Consistent marginals for a spin-½ chain with XIZ, XXX and ZX terms

Each site n ∈ ℤ has a spin ½, with Pauli matrices Xₙ, Yₙ, Zₙ, and

H = Σₙ [XₙZₙ₊₂ + 0.75 XₙXₙ₊₁Xₙ₊₂ − ZₙXₙ₊₁].

Bound the ground-state energy per site, e, by requiring a cluster's density matrix to look translation invariant.

Gaps and percentages come from the printed, rounded numbers, unless stated otherwise.

On sites 1…5, sharing each term equally among its copies gives

K = (1/3) (X₁Z₃ + X₂Z₄ + X₃Z₅) + (1/4) (X₁X₂X₃ + X₂X₃X₄ + X₃X₄X₅) − (1/4) (Z₁X₂ + Z₂X₃ + Z₃X₄ + Z₄X₅),

whose translates add up to H. The lowest of the 32 levels of K is −1.3330. So e ≥ −1.333 (bounds are verified and rounded outwards). Averaged over translations, the true state has the same reduced density matrix (marginal) on sites 1…4 and on 2…5, and minimizing ⟨K⟩ under that condition raises the bound to −1.227. To see what matters, each row below requires one more operator to have the same mean on all its copies in the cluster. Each was picked for its gain and simplicity, from up to 13 tried at that step.

operator | copies' means in the previous optimal density matrix | e ≥ | part of the full gain so far | lost if only this row is dropped (from unrounded values)
XₙZₙ₊₂ | −0.44, −0.79, −0.73 | −1.293 | 38% | 9%
XₙYₙ₊₂Yₙ₊₃ | 0.07, 0.45 | −1.275 | 55% | 0.5%
YₙYₙ₊₁Xₙ₊₂Xₙ₊₃ | −0.39, 0.03 | −1.258 | 71% | 5%
YₙYₙ₊₃ | −0.13, −0.33 | −1.256 | 73% | 7%
XₙXₙ₊₁Xₙ₊₂ | −0.23, −0.30, −0.17 | −1.254 | 75% | 0.2%
ZₙXₙ₊₁ | 0.490, 0.502, 0.434, 0.483 | −1.252 | 76% | 5%
ZₙZₙ₊₁Zₙ₊₂ | −0.10, −0.12, 0.02 | −1.247 | 81% | 5%

The multipliers of these conditions add terms that cancel between translates. Rounded, they give the certificate

K′ = 0.49 X₁Z₃ + 0.12 X₂Z₄ + 0.39 X₃Z₅ + 0.27 X₁X₂X₃ + 0.26 X₂X₃X₄ + 0.22 X₃X₄X₅ − 0.17 Z₁X₂ − 0.26 Z₂X₃ − 0.35 Z₃X₄ − 0.22 Z₄X₅ − 0.02 X₁Y₃Y₄ + 0.02 X₂Y₄Y₅ − 0.04 Y₁Y₂X₃X₄ + 0.04 Y₂Y₃X₄X₅ + 0.05 Y₁Y₄ − 0.05 Y₂Y₅ − 0.05 Z₁Z₂Z₃ − 0.03 Z₂Z₃Z₄ + 0.08 Z₃Z₄Z₅.

The lowest of the 32 levels of K′ is −1.2481. So e ≥ −1.249. The last row's −1.247 uses the multipliers before rounding, and the full −1.227 uses all the conditions, in separate certificates.

Matrix-product states of bond dimension χ give e ≤ −1.109 (χ = 2), −1.128 (χ = 4), −1.133 (χ = 8), −1.134 (χ = 16) and −1.135 (χ = 32). The best product state found has −1.017, so the correlation energy is about 0.118. The table's three lower bounds impose no condition, equal means for the terms of H, and equal marginals. The gap from the third to −1.135 is given relative to the correlation energy.

cluster | states | no condition | terms of H | marginals | gap | time
1, 2, 3 | 8 | −1.437 | −1.437 | −1.437 | 256% | 0.3 s
1…4 | 16 | −1.379 | −1.335 | −1.335 | 169% | 0.02 s
1…5 | 32 | −1.333 | −1.275 | −1.227 | 78% | 0.03 s
1…6 | 64 | −1.281 | −1.239 | −1.194 | 50% | 0.1 s
1…7 | 128 | −1.239 | −1.207 | −1.157 | 19% | 2 s

Hence −1.157 ≤ e ≤ −1.135. The lower bound comes from the marginals on sites 1…7, by a separate certificate that is not printed. On sites 1…7, operators outside H close 69% of the gap left at −1.207.

uncertified mean | optimum on 5 spins | on 7 | trial state
XₙZₙ₊₂ | −0.594 | −0.534 | −0.528
XₙXₙ₊₁Xₙ₊₂ | −0.179 | −0.147 | −0.135
ZₙXₙ₊₁ | 0.498 | 0.512 | 0.505
XₙYₙ₊₂Yₙ₊₃ | 0.137 | 0.073 | 0.060
YₙYₙ₊₁Xₙ₊₂Xₙ₊₃ | −0.168 | −0.084 | −0.093
YₙYₙ₊₃ | −0.245 | −0.096 | −0.068
ZₙZₙ₊₁Zₙ₊₂ | −0.055 | 0.001 | −0.018

The optimum has entropy 1.73 bits on sites 1…5 but 2.20 on 1…4, a drop that no translation-invariant state can have. On 1…7 the drop is 0.15 bits.

With coefficient g on O = ZₙXₙ₊₁, equal marginals within sites 1…6 and freshly optimized trial states with χ ≤ 16 give:

g | e ≥ | e ≤ | product state | gap | ⟨O⟩ at the optimum | in the trial state
−0.25 | −0.908 | −0.889 | −0.866 | 83% | 0.057 | −0.281
−0.5 | −0.966 | −0.919 | −0.821 | 48% | 0.313 | 0.309
−1 | −1.194 | −1.134 | −1.017 | 51% | 0.564 | 0.506
−1.5 | −1.483 | −1.398 | −1.267 | 65% | 0.580 | 0.543
−2 | −1.774 | −1.675 | −1.517 | 63% | 0.582 | 0.564